The third gap of the optical superlattice −cos 2x + 1.5 cos 4x + cos 8x

An atom on the infinite line has H = −d²/dx² + V with V = −cos 2x + 1.5 cos 4x + cos 8x, of period π, in recoil units. Bound the gap between bands 3 and 4.

Bounds are rounded outwards (lower ones down, upper ones up). Percentages, and bounds on the gap for this V, come from the printed numbers.

V is even, so by Floquet theory gap n lies between the levels aₙ and bₙ that grow out of cos nx and sin nx. Here they are a₃ and b₃, of antiperiod π. Subdividing the period proves V ≥ v = −1.87, against −3.5 from the amplitudes alone.

a₃ is the second level among cos x, cos 3x, cos 5x, …, where
V cos x = −0.5 cos x + 0.25 cos 3x + 0.75 cos 5x + 0.5 cos 7x + 0.5 cos 9x
V cos 3x = 0.25 cos x + 0.75 cos 7x + 0.5 cos 11x
V cos 5x = 0.75 cos x − 0.5 cos 7x + 0.75 cos 9x + 0.5 cos 13x
V cos 7x = 0.5 cos x + 0.75 cos 3x − 0.5 cos 5x − 0.5 cos 9x + 0.75 cos 11x + 0.5 cos 15x
Twice the mean of f(H − E)g, for f and g up to cos 7x, is the matrix

  [0.5 − E, 0.25, 0.75, 0.5]
  [0.25, 9 − E, 0, 0.75]
  [0.75, 0, 25 − E, −0.5]
  [0.5, 0.75, −0.5, 49 − E]

At E = 8.9927 its pivots in Gaussian elimination (exact in sign) are −8.49, 0.0147, 16.0 and −0.0169. As two are negative, min–max gives a₃ < 8.9927. On the omitted waves H − E ≥ q² + v − E, where q ≥ 9 is the wave number. So the Schur complement is at least the matrix minus Σ uuᵀ/(q² + v − E), with u each wave's column of couplings. For the lower bound take E = 8.9905:

omitted | u | denominator
cos 9x | (0.5, 0, 0.75, −0.5) | 81 − 1.87 − 8.9905 = 70.1395
cos 11x | (0, 0.5, 0, 0.75) | 121 − 1.87 − 8.9905 = 110.1395
cos 13x | (0, 0, 0.5, 0) | 169 − 1.87 − 8.9905 = 158.1395
cos 15x | (0, 0, 0, 0.5) | 225 − 1.87 − 8.9905 = 214.1395

The entries that change are
(1, 1): −8.4905 − 0.25/70.1395 ≈ −8.4940643
(1, 3): 0.75 − 0.375/70.1395 ≈ 0.7446535
(1, 4): 0.5 + 0.25/70.1395 ≈ 0.5035643
(2, 2): 0.0095 − 0.25/110.1395 ≈ 0.0072302
(2, 4): 0.75 − 0.375/110.1395 ≈ 0.7465952
(3, 3): 16.0095 − 0.5625/70.1395 − 0.25/158.1395 ≈ 15.9998994
(3, 4): −0.5 + 0.375/70.1395 ≈ −0.4946535
(4, 4): 40.0095 − 0.25/70.1395 − 0.5625/110.1395 − 0.25/214.1395 ≈ 39.9996611

The pivots become −8.49, 0.0146, 16.0 and 0.130. As only one is negative, a₃ ≥ 8.9905.

b₃ is the second level among sin x, sin 3x, sin 5x, …, where
V sin x = 0.5 sin x − 1.25 sin 3x + 0.75 sin 5x − 0.5 sin 7x + 0.5 sin 9x
V sin 3x = −1.25 sin x − sin 5x + 0.75 sin 7x + 0.5 sin 11x
V sin 5x = 0.75 sin x − sin 3x − 0.5 sin 7x + 0.75 sin 9x + 0.5 sin 13x
V sin 7x = −0.5 sin x + 0.75 sin 3x − 0.5 sin 5x − 0.5 sin 9x + 0.75 sin 11x + 0.5 sin 15x
Up to sin 7x the matrix is

  [1.5 − E, −1.25, 0.75, −0.5]
  [−1.25, 9 − E, −1, 0.75]
  [0.75, −1, 25 − E, −0.5]
  [−0.5, 0.75, −0.5, 49 − E]

At E = 9.1106 its pivots are −7.61, 0.0947, 2.64 and −0.254. As two are negative, b₃ < 9.1106. For the lower bound take E = 9.1084:

omitted | u | denominator
sin 9x | (0.5, 0, 0.75, −0.5) | 81 − 1.87 − 9.1084 = 70.0216
sin 11x | (0, 0.5, 0, 0.75) | 121 − 1.87 − 9.1084 = 110.0216
sin 13x | (0, 0, 0.5, 0) | 169 − 1.87 − 9.1084 = 158.0216
sin 15x | (0, 0, 0, 0.5) | 225 − 1.87 − 9.1084 = 214.0216

The entries that change are
(1, 1): −7.6084 − 0.25/70.0216 ≈ −7.61197033
(1, 3): 0.75 − 0.375/70.0216 ≈ 0.74464451
(1, 4): −0.5 + 0.25/70.0216 ≈ −0.49642967
(2, 2): −0.1084 − 0.25/110.0216 ≈ −0.11067228
(2, 4): 0.75 − 0.375/110.0216 ≈ 0.74659158
(3, 3): 15.8916 − 0.5625/70.0216 − 0.25/158.0216 ≈ 15.88198470
(3, 4): −0.5 + 0.375/70.0216 ≈ −0.49464451
(4, 4): 39.8916 − 0.25/70.0216 − 0.5625/110.0216 − 0.25/214.0216 ≈ 39.88174893

The pivots become −7.61, 0.0946, 2.64 and 0.0367. As only one is negative, b₃ ≥ 9.1084.

So 0.1157 ≤ b₃ − a₃ ≤ 0.1201. With other numbers of waves in each sector:

waves | a₃ | b₃ | uncertainty/gap | time
2 | [8.989, 9.008] | [9.09, 9.21] | 118% | 3 ms
3 | [8.989, 9.008] | [9.107, 9.126] | 32% | 2 ms
4 | [8.9905, 8.9927] | [9.1084, 9.1106] | 3.7% | 3 ms
5 | [8.9905, 8.9927] | [9.1084, 9.1105] | 3.6% | 3 ms
6 | [8.99058127, 8.99058206] | [9.1084482, 9.1084576] | 0.0086% | 8 ms
7 | [8.99058127, 8.99058205] | [9.10844840, 9.10844919] | 0.0013% | 2 ms
8 | [8.99058127, 8.99058130] | [9.10844841, 9.10844843] | 4.2×10⁻⁵% | 4 ms

The gap therefore lies in [0.11786711, 0.11786716]. Against b₃ ≈ 9.1084484, the upper bound from four waves, 9.1105029, is 0.0020545 too high and the lower one, 9.1084139, is 0.0000345 too low. Using the smallest denominator throughout would leave it 0.0012317 too low. Aronszajn's projection of V − v on the same waves leaves it 0.0000258 too low.

Perturbatively, a₃ − b₃ is about twice the amplitude for scattering from wave number −3 to 3. Keeping only forward steps:
−3 → −1 → 1 → 3: (−0.5)×(−0.5)×(−0.5)/(8×8) ≈ −0.001953
−3 → −1 → 3: (−0.5)×0.75/8 ≈ −0.04688
−3 → 1 → 3: 0.75×(−0.5)/8 ≈ −0.04688
Twice their sum is about −0.191, which is 1.62 times the true value.

Changing one amplitude:

amplitude of cos 8x | a₃ − b₃
−1 | [−0.256, −0.255]
0 | [−0.187, −0.186]
0.5 | [−0.153, −0.152]
1 | [−0.118, −0.117]
2 | [−0.0504, −0.0503]
3 | [0.0154, 0.0155]

The change of sign proves that gap 3 closes for some amplitude between 2 and 3.